Density-matrix bounds for LiSH as Li–S–H bends, (4e, 5o)

The model geometry is Cs, with these bond lengths in Å: Li–S 2.14; S–H 1.35. Angle: H–S–Li 95°. From there the angle Li–S–H is set to θ = 75°, 90°, 105°, 120°, 135°, 150°, 165° and 180°. At each point H is the Coulomb Hamiltonian of 4 electrons in the 5 natural orbitals of a ¹A′ CASSCF/def2-SVP solution, with 8 inner orbitals (7 a′, 1 a″) kept full. This finite model is defined by its integrals in double precision, and its lower bounds say nothing about the continuum.

Orbitals at 90° (Cs labels; main atomic weights; outer means beyond the valence shells):
1 (a″): S 3pπ
2 (a′): on S; S 3p 82%, S 3s 14%
3 (a″), 4 (a′): outer S d
5 (a′): partly outer S d

E(θ) is H's lowest singlet eigenvalue, in millihartree (mEh) from −405.466 hartree. The correlation energy will mean its depth below the restricted Hartree–Fock solution of H that is reached from Φ, the closed-shell determinant of these orbitals with most weight in that state. How do the lower bounds hold up along this path, and do MP2 or coupled cluster fall below them?

Energy bounds are rounded outwards (lower ones down, upper ones up), and MP2, CCSD and CCSD(T) energies towards E. The bounds' gaps, and the percentages that follow, come from the printed numbers.

⟨H⟩ is linear in the one- and two-electron density matrices (the moments), so its minimum under conditions that every state obeys is a lower bound, here certified in interval arithmetic. The minimizing moments are called the optimum. With annihilators a, occupations n = a†a and their total N, ⟨B†B⟩ ≥ 0 for any linear combination B of monomials aa (D), a†a† (Q) or a†a (G). For aaa (T1) or a†aa (T2), the three-electron terms cancel in ⟨B†B + BB†⟩ ≥ 0. The moments are spin-invariant, and obey the sum rules ⟨X(N − 4)⟩ = ⟨XS_z⟩ = 0 for X = 1 or a†a.

Full CI gives the trial state Ψ (¹A′), which is numerically exact, so the gaps below are the lower bounds' own slack.
θ | natural occupations | weight of Φ | correlation energy | E ≤
75° | 1.98 1.98 0.02 0.01 0.01 | 0.98 | 34.4 | −32.210
90° | 1.98 1.98 0.02 0.01 0.01 | 0.98 | 34.5 | −34.965
105° | 1.98 1.98 0.02 0.01 0.01 | 0.98 | 34.5 | −34.966
120° | 1.98 1.98 0.01 0.01 0.01 | 0.98 | 34.4 | −32.237
135° | 1.98 1.98 0.01 0.01 0.01 | 0.98 | 34.3 | −27.592
150° | 1.98 1.98 0.01 0.01 0.01 | 0.98 | 33.9 | −22.432
165° | 1.98 1.98 0.02 0.01 0.01 | 0.98 | 33.4 | −18.271
180° | 1.98 1.98 0.02 0.01 0.01 | 0.98 | 32.8 | −16.238

Lower bounds, with each gap as a share of the correlation energy:
θ | DQ | DQG | DQG+T1 | DQG+T1+T2
75° | −93.4 (178%) | −33.411 (3.5%) | −32.428 (0.63%) | −32.222 (0.035%)
90° | −96.2 (177%) | −36.153 (3.4%) | −35.186 (0.64%) | −34.977 (0.035%)
105° | −96.0 (177%) | −36.143 (3.4%) | −35.188 (0.64%) | −34.978 (0.035%)
120° | −92.8 (176%) | −33.401 (3.4%) | −32.460 (0.65%) | −32.248 (0.032%)
135° | −87.2 (174%) | −28.746 (3.4%) | −27.827 (0.69%) | −27.603 (0.032%)
150° | −80.6 (172%) | −23.590 (3.4%) | −22.694 (0.77%) | −22.442 (0.029%)
165° | −74.6 (169%) | −19.454 (3.5%) | −18.563 (0.87%) | −18.279 (0.024%)
180° | −70.4 (165%) | −17.456 (3.7%) | −16.548 (0.95%) | −16.245 (0.021%)
mean seconds | 0.04 | 0.08 | 0.1 | 0.3

Next is the DQG optimum, uncertified. An eigenvalue is the least value of a condition's mean square over B with coefficients of norm 1 (– if above −10⁻⁵).
θ | DQG gap | largest difference from Ψ's occupations | T1 eigenvalue | T2 eigenvalue | gap closed by T1
75° | 1.201 | 0.0012 | −0.0014 | −0.0023 | 82%
90° | 1.188 | 0.0012 | −0.0014 | −0.0023 | 81%
105° | 1.177 | 0.0013 | −0.0014 | −0.0023 | 81%
120° | 1.164 | 0.0013 | −0.0014 | −0.0023 | 81%
135° | 1.154 | 0.0013 | −0.0014 | −0.0023 | 80%
150° | 1.158 | 0.0017 | −0.0014 | −0.0023 | 77%
165° | 1.183 | 0.0020 | −0.0014 | −0.0022 | 75%
180° | 1.218 | 0.0020 | −0.0013 | −0.0020 | 75%

At 90°, Ψ has the leading weights |22000⟩ 0.980, |11110⟩ 0.0045, |20020⟩ 0.0043 (digits are occupations of that point's natural orbitals, in order). The DQG optimum violates T2, for example on orbitals 1 [S 3pπ], 4 [outer S d] and 5 [partly outer S d]. Take B₁ = a†₅↓a₄↑a₁↑ and B₂ = a†₅↓a₅↑a₁↑ (braces are anticommutators).
rounded mean of | Ψ | DQG
{B₁†, B₁} = n₁↑n₄↑(1−n₅↓) + (1−n₁↑)(1−n₄↑)n₅↓ = n₅↓ + n₁↑n₄↑ − n₁↑n₅↓ − n₄↑n₅↓ | 0.0085 | 0.0072
{B₂†, B₂} = n₁↑n₅↑(1−n₅↓) + (1−n₁↑)(1−n₅↑)n₅↓ | 0.0011 | 0.0003
{B₁†, B₂} = [n₁↑(1−n₅↓) − (1−n₁↑)n₅↓]a†₄↑a₅↑ = (n₁↑ − n₅↓)a†₄↑a₅↑ | −0.0024 | −0.0024
In the last column the cross term's size exceeds the Cauchy–Schwarz limit √(0.0072×0.0003) = 0.0015. For B = B₁ + 3B₂, ⟨B†B + BB†⟩ = 0.0072 + 9×0.0003 − 6×0.0024 = −0.0045, against 0.0040 in Ψ. Alone, this 2×2 block gives E ≥ −36.113, closing 3.4% of the gap.

That optimum also violates T1, for example on orbitals 1 [S 3pπ], 2 [on S], 3, 4 [outer S d] and 5 [partly outer S d]. Take B₁ = a₅↓a₅↑a₃↑, B₂ = a₃↑a₁↓a₁↑ and B₃ = a₄↓a₂↑a₁↑, with {B₁†, B₃} = 0.
rounded mean of | Ψ | DQG
{B₁†, B₁} = n₃↑n₅↑n₅↓ + (1−n₃↑)(1−n₅↑)(1−n₅↓) = 1 − n₃↑ − n₅↑ − n₅↓ + n₃↑n₅↑ + n₃↑n₅↓ + n₅↑n₅↓ | 0.98666 | 0.98641
{B₂†, B₂} = n₁↑n₁↓n₃↑ + (1−n₁↑)(1−n₁↓)(1−n₃↑) | 0.00533 | 0.00464
{B₃†, B₃} = n₁↑n₂↑n₄↓ + (1−n₁↑)(1−n₂↑)(1−n₄↓) | 0.00264 | 0.00314
{B₁†, B₂} = [n₃↑ + (1−n₃↑)]a†₅↑a†₅↓a₁↓a₁↑ = a†₅↑a†₅↓a₁↓a₁↑ | −0.05268 | −0.05193
{B₂†, B₃} = [n₁↑ + (1−n₁↑)]a†₁↓a†₃↑a₄↓a₂↑ = a†₁↓a†₃↑a₄↓a₂↑ | −0.00220 | −0.00289
For B = B₁ + 15B₂ + 12B₃, the last column gives ⟨B†B + BB†⟩ = 0.98641 + 225×0.00464 + 144×0.00314 − 30×0.05193 − 360×0.00289 = −0.11573, against 0.19367 in Ψ. Alone, this 3×3 block gives E ≥ −36.124, closing 2.4% of the gap.

At 180°, where the DQG gap is largest in mEh, Ψ has the leading weights |22000⟩ 0.981, |20200⟩ 0.0044, |11110⟩ 0.0038. The DQG optimum violates T2, for example on orbitals 1 [S 3pπ], 3 [partly outer] and 5 [outer S d]. Take B₁ = a†₅↓a₃↑a₁↑ and B₂ = a†₅↓a₅↑a₁↑.
rounded mean of | Ψ | DQG
{B₁†, B₁} = n₁↑n₃↑(1−n₅↓) + (1−n₁↑)(1−n₃↑)n₅↓ = n₅↓ + n₁↑n₃↑ − n₁↑n₅↓ − n₃↑n₅↓ | 0.0085 | 0.0087
{B₂†, B₂} = n₁↑n₅↑(1−n₅↓) + (1−n₁↑)(1−n₅↑)n₅↓ | 0.0010 | 0.0003
{B₁†, B₂} = [n₁↑(1−n₅↓) − (1−n₁↑)n₅↓]a†₃↑a₅↑ = (n₁↑ − n₅↓)a†₃↑a₅↑ | 0.0027 | 0.0024
In the last column the cross term's size exceeds the Cauchy–Schwarz limit √(0.0087×0.0003) = 0.0016. For B = B₁ − 3B₂, ⟨B†B + BB†⟩ = 0.0087 + 9×0.0003 − 6×0.0024 = −0.0030, against 0.0013 in Ψ. Alone, this 2×2 block gives E ≥ −17.430, closing 2.1% of the gap.

That optimum also violates T1, for example on orbitals 1 [S 3pπ], 2 [π on S], 3 [partly outer] and 4, 5 [outer S d]. Take B₁ = a₅↑a₄↓a₄↑, B₂ = a₃↑a₁↓a₁↑, B₃ = a₅↑a₁↓a₁↑ and B₄ = a₃↑a₂↓a₂↑, with {B₁†, B₂} = {B₁†, B₄} = {B₃†, B₄} = 0.
rounded mean of | Ψ | DQG
{B₁†, B₁} = n₄↑n₄↓n₅↑ + (1−n₄↑)(1−n₄↓)(1−n₅↑) = 1 − n₄↑ − n₄↓ − n₅↑ + n₄↑n₄↓ + n₄↑n₅↑ + n₄↓n₅↑ | 0.98659 | 0.98709
{B₂†, B₂} = n₁↑n₁↓n₃↑ + (1−n₁↑)(1−n₁↓)(1−n₃↑) | 0.00954 | 0.00957
{B₃†, B₃} = n₁↑n₁↓n₅↑ + (1−n₁↑)(1−n₁↓)(1−n₅↑) | 0.00316 | 0.00289
{B₄†, B₄} = n₂↑n₂↓n₃↑ + (1−n₂↑)(1−n₂↓)(1−n₃↑) | 0.00283 | 0.00243
{B₁†, B₃} = [n₅↑ + (1−n₅↑)]a†₄↑a†₄↓a₁↓a₁↑ = a†₄↑a†₄↓a₁↓a₁↑ | −0.03816 | −0.04147
{B₂†, B₃} = [n₁↑n₁↓ − (1−n₁↑)(1−n₁↓)]a†₃↑a₅↑ = −(1 − n₁↑ − n₁↓)a†₃↑a₅↑ | 0.00328 | 0.00285
{B₂†, B₄} = [n₃↑ + (1−n₃↑)]a†₁↑a†₁↓a₂↓a₂↑ = a†₁↑a†₁↓a₂↓a₂↑ | 0.00283 | 0.00383
For B = B₁ − 10B₂ + 17B₃ + 13B₄, the last column gives ⟨B†B + BB†⟩ = 0.98709 + 100×0.00957 + 289×0.00289 + 169×0.00243 − 34×0.04147 − 340×0.00285 − 260×0.00383 = −0.18481, against 0.18366 in Ψ. Alone, this 4×4 block gives E ≥ −17.451, closing 0.4% of the gap.

MP2, CCSD (iterated from the CISD amplitudes) and CCSD(T) are floating-point values for the same H, on the restricted Hartree–Fock solution that Φ relaxes to.
θ | HOMO–LUMO gap (hartree) | MP2 | CCSD | CCSD(T)
75° | 0.87 | −25.0 | −32.150 | −32.181
90° | 0.87 | −27.7 | −34.904 | −34.936
105° | 0.86 | −27.7 | −34.904 | −34.937
120° | 0.84 | −24.9 | −32.174 | −32.208
135° | 0.82 | −20.2 | −27.529 | −27.565
150° | 0.81 | −15.0 | −22.370 | −22.407
165° | 0.79 | −10.9 | −18.210 | −18.247
180° | 0.78 | −8.9 | −16.178 | −16.216
All the values shown lie above the upper bounds, and so above E.

One point's lower bound and another's upper bound enclose E(180°) − E(105°), which the trial energies put at 18.728.
conditions | at least | at most | width over that
DQG | −17.456 − (−34.966) = 17.51 | −16.238 − (−36.143) = 19.905 | 13%
DQG+T1 | −16.548 − (−34.966) = 18.418 | −16.238 − (−35.188) = 18.95 | 2.8%
DQG+T1+T2 | −16.245 − (−34.966) = 18.721 | −16.238 − (−34.978) = 18.74 | 0.10%
Even the last rung cannot show that 105° is lower than 90°.